Closed-walk bounds for the Γ-matrix Kitaev model on a modulated ruby lattice, K = (3, 1, 2, 3)

Spins 3/2, each with five anticommuting Hermitian matrices Γ that square to 1, sit on an infinite ruby lattice with a periodic pattern of couplings. Its 2D cell has six sites (A1 to A3, B1 to B3), and B2(0,−1) is B2 shifted by (0,−1) cells. Each cell's twelve bonds form four symmetry classes:
class 1, K₁ = 3: A1–A2, A1–A3, A2–A3 (making triangles)
class 2, K₂ = 1: A1–B1, A2–B2(0,−1), A3–B3(−1,0) (making dimers)
class 3, K₃ = 2: B1–B2, B1–B3, B2–B3 (making triangles)
class 4, K₄ = 3: A1–B3(0,−1), A2–B1(−1,0), A3–B2 (making dimers)
A site uses a different Γ for each of its bonds in H = Σ K ΓᵢΓⱼ. Bound the ground-state energy per site, e, without assuming a flux sector.

Bounds are rounded outwards (lower ones down, upper ones up), and any percentage after “over” down. Gaps come from the printed bounds.

Kitaev's mapping turns H into free Majorana fermions with conserved bond signs uᵢⱼ = −uⱼᵢ = ±1. For the best signs, e = −⟨|ε|⟩/2, averaged over the eigenvalues ε of Mᵢⱼ = iKuᵢⱼ. Row sums show |ε| ≤ 10. The moments μₙ = ⟨εⁿ⟩ count closed walks, and odd loops cancel against their reverses. Let w₁, w₂, w₃ be the mean product of iu around these loops, from −1 (π flux) to 1:
w₁: A1–A3–B2–B1, three squares a cell
w₂: A1–A2–A3–B2–B3–B1, three hexagons a cell
w₃: A1–B1–A2(1,0)–B2(1,−1)–A3(1,−1)–B3(0,−1), one hexagon a cell
With ΣK² = 28 at A1 and 18 at B1,
  μ₂ = 23
  μ₄ = 929 + 72w₁
  μ₆ = 43561 + 7452w₁ + 648w₂ + 54w₃
  μ₈ = 2174129 + 583488w₁ + 76896w₂ + 7776w₃ + 25920v
where −1 ≤ v ≤ 1 averages the 24 further loops a cell that 8 steps can trace.

Cauchy–Schwarz gives e ≥ −√μ₂/2 ≥ −2.3980. An even polynomial that touches t = |ε| from above at 3 and 7 uses more:
  53361 + 9223t² − 137t⁴ + t⁶ − 42000t = (t − 3)²(t − 7)²(121 + 20t + t²) ≥ 0.
Averaging gives 42000⟨|ε|⟩ ≤ 181778 − 2412w₁ + 648w₂ + 54w₃, which is at most 184892, at w₁ = −1, w₂ = 1 and w₃ = 1. So e ≥ −46223/21000 > −2.2011.

For a trial sector, take u = 1 along each bond as listed, but −1 on A1–A3 and B1–B3, repeated in every cell. Then w₁ = −1, w₂ = 1 and w₃ = 1, and this sector has μ₄ = 857 and μ₆ = 36811. Hölder's inequality gives e ≤ −√(μ₂³/μ₄)/2 ≤ −1.8839, and polynomials under |ε| of degree 8, 12 and 60 give −2.0719, −2.1223 and −2.1629. An uncertified band sum is −2.1630.

Any even polynomial above |ε| on [0, 10] bounds e from below once every loop is given its worst flux. A linear program picks one of each degree, and Sturm's theorem checks it. The last two columns describe the uncertified optimum, and like the gap they use the loop relations.
degree | loop types | e ≥ | with loop relations | relative gap to −2.1629 | touches at t | w₁, w₂, w₃
2 | 0 | −2.3980 | −2.3980 | 11% | 4.8 | –
4 | 1 | −2.3132 | −2.3132 | 6.9% | 4.3, 10.0 | −1
6 | 3 | −2.1978 | −2.1978 | 1.6% | 2.8, 6.7 | −1, 1, 1
8 | 11 | −2.1944 | −2.1911 | 1.3% | 2.7, 6.6, 10.0 | −1, 1, 1
10 | 33 | −2.1731 | −2.1675 | 0.21% | 2.0, 4.7, 6.9 | −0.96, 1, 1
12 | 175 | −2.1731 | −2.1661 | 0.15% | 1.9, 4.5, 6.9, 10.0 | −1, 1, 1
The 5783 loop relations at degree 12 are among the linear inequalities that follow when two loops' signs fix that of a third.

The best lower bound is the table's entry for degree 12 with loop relations, from a separate polynomial that isn't printed. So −2.1661 ≤ e ≤ −2.1629. At degree 12 with the loop relations, w₁ ≥ −0.86 would force e ≥ −2.1627, so over 93% of those squares have π flux; and w₂ ≤ 0.79 would force e ≥ −2.1627, so over 89% of those hexagons have zero flux; and w₃ ≤ 0.48 would force e ≥ −2.1628, so over 74% of those hexagons have zero flux.